Keeping one direction of a positive remainder for a sech-type well in three-dimensional hyperbolic space

(a) A particle in three-dimensional hyperbolic space of curvature −1 has H = −∇² + V with V = −12 sech⁴r (ħ²/2m = 1), where r is the distance from a fixed point. E₀ is its lowest energy. Compare V with a solvable potential, then improve that bound by the Cauchy–Schwarz inequality.
(b) As in (a), with V = −20 sech⁴r.
(c) As in (a), with V = −36 sech⁴r.

Bounds are rounded outwards (lower ones down, upper ones up). Percentages come from the rounded numbers as printed.

(a) The ground state has no node, so work among radial states. Here ∇²ψ = ψ″ + 2ψ′ coth r, with weight sinh²r. Put y = sech²r ∈ (0, 1], so that y′ = −2y tanh r, tanh²r = 1 − y and V = −12y².

With the Pöschl–Teller potential V₀ = −12y, H₀ has levels eₙ = 1 − (2 − 2n)² for n < 1, and a continuum from 1. It has φ = sech³r at energy e₀ = −3 and a gap Δ = 4 above it. The remainder P = V − V₀ is nonnegative,
  V − V₀ = 12y − 12y² = 12y(1 − y) ≥ 0
and dropping it gives E₀ ≥ −3.

Keep instead P ≥ |Pφ⟩⟨Pφ|/⟨P⟩ and H₀ ≥ e₀ + Δ(1 − |φ⟩⟨φ|). Their sum exceeds e₀ by at least the lower eigenvalue δ of a 2 × 2 matrix on the span of φ and Pφ, with trace Δ + ⟨P²⟩/⟨P⟩ and determinant Δ⟨P⟩. Averaging over the normalized φ², ⟨yⁿ⁺¹⟩/⟨yⁿ⟩ = 2(n + 2)/(2n + 7), so ⟨y⟩ = 4/7, ⟨y²⟩ = 8/21, ⟨y³⟩ = 64/231 and ⟨y⁴⟩ = 640/3003. Then
  ⟨P⟩ = ⟨12y − 12y²⟩ = 48/7 − 32/7 = 16/7
  ⟨P²⟩ = ⟨144y² − 288y³ + 144y⁴⟩ = 384/7 − 6144/77 + 30720/1001 = 5760/1001
  trace = 4 + (5760/1001)/(16/7) = 932/143 and determinant = 64/7
so E₀ ≥ −3 + δ = −3 + 466/143 − √((466/143)² − 64/7) > −0.957. From above, φ itself gives E₀ ≤ −3 + 16/7 = −5/7 < −0.714.

Take ψ = (1 + 3y)φ with φ = sech²r, so that ψ′/φ = (−2 − 12y) tanh r. Averaging over the normalized φ², ⟨yⁿ⁺¹⟩/⟨yⁿ⟩ = 2(n + 1)/(2n + 5), so ⟨y⟩ = 2/5, ⟨y²⟩ = 8/35, ⟨y³⟩ = 16/105 and ⟨y⁴⟩ = 128/1155. Then
  norm = ⟨1 + 6y + 9y²⟩ = 1 + 12/5 + 72/35 = 191/35
  kinetic = ⟨4 + 44y + 96y² − 144y³⟩ = 4 + 88/5 + 768/35 − 768/35 = 108/5
  potential = ⟨−12y² − 72y³ − 108y⁴⟩ = −96/35 − 384/35 − 4608/385 = −9888/385
and E₀ ≤ (108/5 − 9888/385)/(191/35) = −1572/2101 < −0.748.

So −0.957 ≤ E₀ ≤ −0.748, a gap of 12% of the binding energy (1.75 below the continuum at 1). Numerically (uncertified) E₀ ≈ −0.7538. On the same scale the lower bounds −3.000 and −0.957 miss it by 128% and 12%, and the upper bounds −0.714 and −0.748 by 2.3% and 0.33%. The projection recovers 91% of what dropping P lost.

(b) Put y = sech²r ∈ (0, 1], so that y′ = −2y tanh r, tanh²r = 1 − y and V = −20y².

With the Pöschl–Teller potential V₀ = −20y, H₀ has levels eₙ = 1 − (3 − 2n)² for n < 3/2, and a continuum from 1. It has φ = sech⁴r at energy e₀ = −8 and a gap Δ = 8 above it. The remainder P = V − V₀ is nonnegative,
  V − V₀ = 20y − 20y² = 20y(1 − y) ≥ 0
and dropping it gives E₀ ≥ −8.

Averaging over the normalized φ², ⟨yⁿ⁺¹⟩/⟨yⁿ⟩ = 2(n + 3)/(2n + 9), so ⟨y⟩ = 2/3, ⟨y²⟩ = 16/33, ⟨y³⟩ = 160/429 and ⟨y⁴⟩ = 128/429. Then
  ⟨P⟩ = ⟨20y − 20y²⟩ = 40/3 − 320/33 = 40/11
  ⟨P²⟩ = ⟨400y² − 800y³ + 400y⁴⟩ = 6400/33 − 128000/429 + 51200/429 = 6400/429
  trace = 8 + (6400/429)/(40/11) = 472/39 and determinant = 320/11
so E₀ ≥ −8 + δ = −8 + 236/39 − √((236/39)² − 320/11) > −4.693. From above, φ itself gives E₀ ≤ −8 + 40/11 = −48/11 < −4.363.

Take ψ = (1 + 2y)φ with φ = (sech r)^(7/2), so that ψ′/φ = (−7/2 − 11y) tanh r. Averaging over the normalized φ², ⟨yⁿ⁺¹⟩/⟨yⁿ⟩ = (2n + 5)/(2(n + 4)), so ⟨y⟩ = 5/8, ⟨y²⟩ = 7/16, ⟨y³⟩ = 21/64 and ⟨y⁴⟩ = 33/128. Then
  norm = ⟨1 + 4y + 4y²⟩ = 1 + 5/2 + 7/4 = 21/4
  kinetic = ⟨49/4 + 259y/4 + 44y² − 121y³⟩ = 49/4 + 1295/32 + 77/4 − 2541/64 = 2065/64
  potential = ⟨−20y² − 80y³ − 80y⁴⟩ = −35/4 − 105/4 − 165/8 = −445/8
and E₀ ≤ (2065/64 − 445/8)/(21/4) = −1495/336 < −4.449.

So −4.693 ≤ E₀ ≤ −4.449, a gap of 4.5% of the binding energy (5.46 below the continuum at 1). Numerically (uncertified) E₀ ≈ −4.4590. On the same scale the lower bounds −8.000 and −4.693 miss it by 65% and 4.3%, and the upper bounds −4.363 and −4.449 by 1.8% and 0.18%. The projection recovers 93% of what dropping P lost.

(c) Put y = sech²r ∈ (0, 1], so that y′ = −2y tanh r, tanh²r = 1 − y and V = −36y².

With the Pöschl–Teller potential V₀ = −143y/4, H₀ has levels eₙ = 1 − (9/2 − 2n)² for n < 9/4, and a continuum from 1. It has φ = (sech r)^(11/2) at energy e₀ = −77/4 and a gap Δ = 14 above it. The remainder P = V − V₀ + 1/4 is nonnegative,
  V − V₀ + 1/4 = 1/4 + 143y/4 − 36y² = (1 − y)(1/4 + 36y) ≥ 0
and dropping it gives E₀ ≥ −77/4 − 1/4 = −39/2.

Averaging over the normalized φ², ⟨yⁿ⁺¹⟩/⟨yⁿ⟩ = (2n + 9)/(2(n + 6)), so ⟨y⟩ = 3/4, ⟨y²⟩ = 33/56, ⟨y³⟩ = 429/896 and ⟨y⁴⟩ = 715/1792. Then
  ⟨P⟩ = ⟨1/4 + 143y/4 − 36y²⟩ = 1/4 + 429/16 − 297/14 = 655/112
  ⟨P²⟩ = ⟨1/16 + 143y/8 + 20161y²/16 − 2574y³ + 1296y⁴⟩ = 1/16 + 429/32 + 665313/896 − 552123/448 + 57915/112 = 36455/896
  trace = 14 + (36455/896)/(655/112) = 21963/1048 and determinant = 655/8
so E₀ ≥ −39/2 + δ = −39/2 + 21963/2096 − √((21963/2096)² − 655/8) > −14.306. From above, φ itself gives E₀ ≤ −39/2 + 655/112 = −1529/112 < −13.651.

Take ψ = (1 + y)φ with φ = sech⁶r, so that ψ′/φ = (−6 − 8y) tanh r. Averaging over the normalized φ², ⟨yⁿ⁺¹⟩/⟨yⁿ⟩ = 2(n + 5)/(2n + 13), so ⟨y⟩ = 10/13, ⟨y²⟩ = 8/13, ⟨y³⟩ = 112/221 and ⟨y⁴⟩ = 1792/4199. Then
  norm = ⟨1 + 2y + y²⟩ = 1 + 20/13 + 8/13 = 41/13
  kinetic = ⟨36 + 60y − 32y² − 64y³⟩ = 36 + 600/13 − 256/13 − 7168/221 = 6636/221
  potential = ⟨−36y² − 72y³ − 36y⁴⟩ = −288/13 − 8064/221 − 64512/4199 = −23904/323
and E₀ ≤ (6636/221 − 23904/323)/(41/13) < −13.944.

So −14.306 ≤ E₀ ≤ −13.944, a gap of 2.4% of the binding energy (15.0 below the continuum at 1). Numerically (uncertified) E₀ ≈ −13.9612. On the same scale the lower bounds −19.500 and −14.306 miss it by 37% and 2.3%, and the upper bounds −13.651 and −13.944 by 2.1% and 0.11%. The projection recovers 94% of what dropping P lost.